A lower bound from overlapping impurity models for peropyrene in the Hubbard model

The molecule is C₂₆H₁₄, with the SMILES c1cc2ccc3c4ccc5cccc6ccc(c7ccc(c1)c2c37)c4c56. Its 26 carbons, numbered in that order, have one π orbital each, and the 32 bonds are 1–2–…–22, 23–24, 25–26, 1–22, 3–23, 6–24, 7–25, 10–26, 14–26, 17–25, 18–24 and 21–23. The Hamiltonian is H = −t Σ hᵢⱼ + U Σ nᵢ↑nᵢ↓, where hᵢⱼ = Σσ (c†ᵢσ cⱼσ + h.c.) hops along a bond. Here t = 1 and U = 2, so energies are in units of t.

We bound E₀, the lowest energy of this finite lattice model with 26 π electrons, by writing H as small impurity models plus free electrons.

Bounds are rounded outwards (lower ones down, upper ones up). Gaps and their percentages come from the printed numbers.

The Hückel levels are ±2.643, ±2.388, ±2, ±1.919, ±1.683, ±1.544, ±1.310, ±1.116, ±1 (twice), ±0.831, ±0.828 and ±0.285, so 26 free electrons close a shell below a gap of 0.570. The best determinant found, which breaks spin symmetry with |n↑ − n↓| up to 0.14, gives −24.091 and a matrix-product state of bond dimension 320 gives E₀ ≤ −25.672. The difference, 1.581, serves as the correlation energy.

Let P be the spin-summed density matrix of free electrons at a temperature τ. For τ = 0.5, the best of seven tried for single atoms, the chemical potential is 0.00 and the occupations, each rounded from its full value, are 1.99, 1.98, 1.96 (×2), 1.93, 1.91, 1.86, 1.81, 1.76 (×2), 1.68 (×2), 1.28, 0.72, 0.32 (×2), 0.24 (×2), 0.19, 0.14, 0.09, 0.07, 0.04 (×2), 0.02 and 0.01. In P, atom i is tied to just one other orbital, its bath fᵢ ∝ Σ Pᵢⱼcⱼ over j ≠ i. Since 2n↑n↓ = (n − 1)² + (n − 1), we take from H, for each atom, the two-orbital piece (nᵢ − 1)² − vΣσ(c†ᵢσfᵢσ + h.c.), with fᵢ normalized. What remains has no interaction, and the lowest energies of all the parts add up to a lower bound, although the fᵢ overlap. A piece's lowest energy is 0.5 − √(0.25 + 4v²). Below, fᵢ is row i of 100P, rounded and without its smallest entries, for the first of the equivalent atoms; v is tuned; and the slack is the piece's mean in the symmetry-averaged trial state less its bound.

atoms | fᵢ ∝ | v | energy ≥ | slack
1, 12 | 58c₂ + 58c₂₂ − 14c₂₃ − 7c₄ − 7c₂₀ + 3c₆ + 3c₁₈ | 0.5 | −0.6181 | 0.045
2, 11, 13, 22 | 58c₁ + 51c₃ − 14c₂₁ − 8c₅ + 4c₁₉ − 4c₂₄ | 0.4 | −0.4434 | 0.082
3, 10, 14, 21 | 51c₂ + 50c₄ + 47c₂₃ − 14c₂₂ − 13c₆ − 4c₁₈ − 3c₂₀ + 3c₂₅ | 0.57 | −0.7449 | 0.061
4, 9, 15, 20 | 59c₅ + 50c₃ − 14c₂₄ − 7c₁ − 6c₇ + 3c₁₇ + 3c₁₉ − 3c₂₁ | 0.45 | −0.5296 | 0.073
5, 8, 16, 19 | 59c₄ + 52c₆ − 14c₂₃ − 8c₂ − 7c₈ − 5c₂₅ − 4c₁₈ + 4c₂₂ + 3c₂₀ | 0.52 | −0.6540 | 0.057
6, 7, 17, 18 | 52c₅ + 47c₂₄ + 45c₇ − 13c₃ − 11c₁₇ − 6c₉ − 4c₁₉ − 4c₂₁ + 3c₁ + 3c₁₅ − 3c₂₆ | 0.5 | −0.6181 | 0.088
23, 26 | 48c₂₄ + 47c₃ + 47c₂₁ − 14c₁ − 14c₅ − 14c₁₉ − 3c₇ − 3c₁₇ | 0.57 | −0.7449 | 0.054
24, 25 | 48c₂₃ + 47c₆ + 47c₁₈ − 14c₄ − 14c₂₀ − 11c₂₅ − 5c₈ − 5c₁₆ − 4c₂ − 4c₂₂ + 3c₁₀ + 3c₁₄ | 0.58 | −0.7632 | 0.055

The 26 pieces add up to at least −16.2124. H's one-body matrix less theirs has eigenvalues e = ±1.429, ±1.174, ±0.844, ±0.777, ±0.559, ±0.460, ±0.272, ±0.191, ±0.053, ±0.049, ±0.036 and ±0.001 (twice), and the remainder is Σ e(n − 1) over those orbitals. With 26 electrons Σ e(n − 1) is at least −11.692, so E₀ ≥ −11.692 − 16.2124 = −27.9044. The 26 pieces' slacks add up to 1.752, which is 78% of the 2.2324 between this and the upper bound. The pieces take so much hopping that the gap at the Fermi level shrinks from 0.570 to almost nothing in the remainder.

With P unrounded, τ sets how far the baths reach. A piece can also be a bond with its baths (orthogonalized to it and each other), any one-body terms and tuned shares of U. Each bound is found and verified in about 0.1 s for atoms and 0.8 s for bonds, and gaps are shares of the correlation energy.

τ | neighbours' share of Σ Pᵢⱼ², i ≠ j | E₀ ≥ from 26 atoms | gap | E₀ ≥ from 32 bonds | gap
0.1 | 85% | −29.175 | 222% | −27.188 | 96%
0.2 | 88% | −28.622 | 187% | −27.060 | 88%
0.3 | 90% | −28.227 | 162% | −26.929 | 80%
0.5 | 94% | −27.896 | 141% | −26.708 | 66%
0.7 | 97% | −27.973 | 146% | −26.642 | 61%
1 | 99% | −28.314 | 167% | −26.729 | 67%
2 | 99.9% | −29.013 | 211% | −27.054 | 87%

At τ = 0.7, the 50 connected triples with their baths (up to six orbitals, 38 s) give E₀ ≥ −26.263, a gap of 37%. Without baths, the bounds and gaps are −37.090 (722%) for atoms, −34.079 (532%) for bonds, −30.669 (316%) for triples and −28.086 (153%) for connected sets of four. At best, −26.263 ≤ E₀ ≤ −25.672. At other U, the best of those temperatures give:

U | best determinant | E₀ ≤ | τ | E₀ ≥ from atoms | gap | τ | E₀ ≥ from bonds | gap
4 | −14.668 | −17.649 | 1 | −21.858 | 141% | 1 | −19.352 | 57%
8 | −7.813 | −9.911 | 2 | −14.318 | 210% | 2 | −11.483 | 75%